Ground state of 17 particles with the Riesz repulsion 1/r² in a 3D harmonic trap

17 identical classical particles move in 3 dimensions, each with the energy U = ρ²/2 at distance ρ from the centre. Each of the 136 pairs adds v = 1/r², with r the straight-line distance. Enclose the lowest energy E₀ over all configurations.

Bounds, including the cost of any other n, are rounded outwards (lower ones down, upper ones up). Gaps come from the printed bounds, and shares of the gap are rounded so that they add up.

The tangent in r² at r = 2.42 gives v ≥ 0.3415 − 0.029157r² (rounded outwards). As Σ_pairs r² ≤ 17 Σρ², each particle is left with U − 0.495669ρ² ≥ 0, and E₀ ≥ 46.44.

The best of 600 numerical descents (point group T), with its particles grouped by ρ, and with distances and energies from the unrounded positions:
particles | ρ | nearest r | ΣU | Σv within
1 | 0 | 1.818 | 0 | 0
16 | 1.82 to 1.87 | 1.54 to 1.74 | 27.5329 | 22.8814
Pairs between rows add 4.6515. The total, verified and rounded up, gives E₀ ≤ 55.066.

Let K(x, x′) = Σ_m K_m(ρ, ρ′) P_m(cos γ), with Legendre polynomials of the angle γ at the centre. If each K_m is a positive semidefinite form in a few functions of ρ, then Σ_ij K, with i = j included, is a sum of squares. Subtracting it and sharing the one-body terms among the pairs gives E₀ ≥ 136 min [v − 2K(x, x′) + W(x) + W(x′)] with W = [U − K(x, x)]/16. With functions adapted to the trial configuration above, a semidefinite program picks K at sampled positions, and the minimum is then bounded rigorously on small cells, and far out by the growth of U. Its dual, the relaxed optimum, is a pair distribution that no configuration need have. The table gives its (uncertified) particle count and mean ρ in zones cut midway between the rows above. Gaps are relative to 17a|v′(a)| = 14.3, with a = 1.54 the median nearest distance.
functions for m = 0, 1, … | relaxed optimum | lower bound | gap | seconds
3 1 1 | 0.9 at 0.32, 16.1 at 1.69 | 49.64 | 38% | 5.0
4 2 1 1 1 | 0.1 at 0.67, 16.9 at 1.71 | 53.12 | 14% | 4.8
4 3 2 2 1 1 1 | 1.12 at 0.15, 15.88 at 1.85 | 54.834 | 1.6% | 6.6
5 4 3 3 2 2 1 1 | 1.01 at 0.01, 15.99 at 1.85 | 54.933 | 0.93% | 9.1
6 4 4 3 3 2 2 2 1 1 1 0 1 | 1 at ≈0, 16 at 1.86 | 54.967 | 0.69% | 9.0

A harmonic costs nothing on a thin shell where its own sum vanishes. On the trial's largest row, the unrounded angles give Σ_ij P_m(cos γ) = 0, 0, 0.33, 0.11, 0, 10.4, 71.13, 14.71, 2.85, 1.49, 1.08, 35.99 for m = 1 to 12. Of the best kernel's gap of 0.099 (with shares from unrounded values), 32% is the trial's Σ_ij K, led by m = 3 (23%), m = 9 (5%) and m = 4 (4%). Passing from sampled positions to whole cells loses 3%, and the rest is pairs above the minimum.

The number n of particles with ρ < 0.9375 is 1 in the trial and 1 in the best kernel's relaxed optimum. Once n is fixed, pairs with two, one or no particles there can have separate minima. For n = 1 a new kernel gives 16 × 0.406431 + 120 × 0.403868 ≥ 54.967. One more kernel is made for n = 0 and one for n = 2 to 17 together (30 s in all), and each n takes the best bound from any kernel, the earlier ones included:
n | E, at least
0 | 55.334
1 | 54.967
2 | 55.165
3 | 55.394
4 to 17 | 55.616
Every ground state thus has n = 1, and any other n costs at least 0.099 more. In all, 54.967 ≤ E₀ ≤ 55.066, a gap of 0.69% against the tangent's 60%.